Three spinless fermions in a row of four wells, in one dimension

Three spinless fermions (ħ = m = 1) move in the continuum on the whole line, in the potential v(x) = −5.5 exp(−(x + 3)²) − 6 exp(−(x + 1)²) − 6 exp(−(x − 1)²) − 5.5 exp(−(x − 3)²). They have the softened dipolar repulsion w(r) = 1/(r² + 1)^(3/2). E is the lowest level, and E′ the second level.

Bounds, including those on v and orbital energies, are rounded outwards (lower ones down, upper ones up). Gaps come from the printed numbers.

Cutting the line at ±7 with Neumann conditions can only lower E, and v ≥ −0.001 outside. With one, two or three particles out there, their repulsion dropped and the rest bounded as below, the energy is at least −10.107 − 0.001 = −10.108, −5.267 − 2 × 0.001 = −5.269 or −3 × 0.001 = −0.003. So a lower bound for |x| < 7 holds on the whole line, up to −10.108.

Inside the cuts, orbitals 1 to 6 have energies of at least −5.267, −4.940, −4.398, −4.234, −3.153, −2.401. Dropping w gives E ≥ −5.267 − 4.940 − 4.398 = −14.605.

A preliminary trial state gives E ≤ −14.32. Bazley's inequality w ≥ P[P(w + c)⁻¹P]⁻¹P − c holds for any projection P and shift c > 0. If P keeps the orbital products with energy under the cutoff −14.32 + 3c, all others stay at or above −14.32, and a finite matrix gives the bound. Projected singly, the pairs in the orbitals (1,2,3), even or odd under exchange, would trade means for harmonic means:
pair | number | ⟨w⟩ | 1/⟨1/(w + 0.1)⟩ − 0.1
(1,2) odd | 1 | 0.325 − 0.218 ≈ 0.107 | 0.070
(1,3) odd | 1 | 0.145 − 0.054 ≈ 0.091 | 0.055
(2,3) odd | 1 | 0.180 − 0.076 ≈ 0.104 | 0.051
First order is about −14.605 + 0.107 + 0.091 + 0.104 ≈ −14.303. The cutoff −14.02 keeps two states and gives −14.403. The best trial state's main configurations in the first eight orbitals have these uncertified weights.
orbitals | energy | in that matrix's lowest state | in the best trial state
(1,2,3) | −5.267 − 4.940 − 4.398 = −14.605 | 1.0000 | 0.9807
(1,3,4) | −5.267 − 4.398 − 4.234 = −13.899 | left out | 0.0140
(1,2,5) | −5.267 − 4.940 − 3.153 = −13.360 | left out | 0.0034
(1,4,5) | −5.267 − 4.234 − 3.153 = −12.654 | left out | 0.0009
(3,4,5) | −4.398 − 4.234 − 3.153 = −11.785 | left out | 0.0003
(2,4,6) | −4.940 − 4.234 − 2.401 = −11.575 | left out | 0.0002
all others | – | under 0.0005 | 0.0005

Rayleigh–Ritz with walls at ±7 gives upper bounds, and gaps are relative to w's effect, 0.283.
c | cutoff | Neumann states | lower | upper | gap | time
0.1 | −14.02 | 2 | −14.41 | −14.30 | 39% | 30 ms
0.5 | −12.82 | 5 | −14.348 | −14.316 | 11% | 30 ms
1 | −11.32 | 16 | −14.3279 | −14.3203 | 2.7% | 30 ms
2 | −8.32 | 72 | −14.3233 | −14.3217 | 0.57% | 50 ms
3 | −5.32 | 186 | −14.32242 | −14.32204 | 0.13% | 70 ms
7 | 6.68 | 1282 | −14.322156 | −14.322143 | 0.0046% | 0.81 s
So −14.322156 ≤ E ≤ −14.322143. Removing particles in turn leaves two particles in [−10.10696, −10.10695], costing 4.215183 to 4.215206, then one particle in [−5.26613, −5.26612], costing 4.84082 to 4.84084.

The same method encloses the other states.
state | bound without w (inside the cuts) | main orbitals and weight | lower | upper | minus E
second level | −14.441 | (1,2,4), 99% | −14.141999 | −14.141986 | [0.180144, 0.180170]
third level | −13.899 | (1,3,4), 98% | −13.6728070 | −13.6727970 | [0.6493360, 0.6493590]

Other repulsions give:
w | E | E′ − E
0.1/(r² + 1)^(3/2) | [−14.57241, −14.57240] | [0.16471, 0.16473]
0.25/(r² + 1)^(3/2) | [−14.52840, −14.52838] | [0.16643, 0.16647]
0.5/(r² + 1)^(3/2) | [−14.45718, −14.45715] | [0.17010, 0.17016]
1.5/(r² + 1)^(3/2) | [−14.19632, −14.19623] | [0.19334, 0.19352]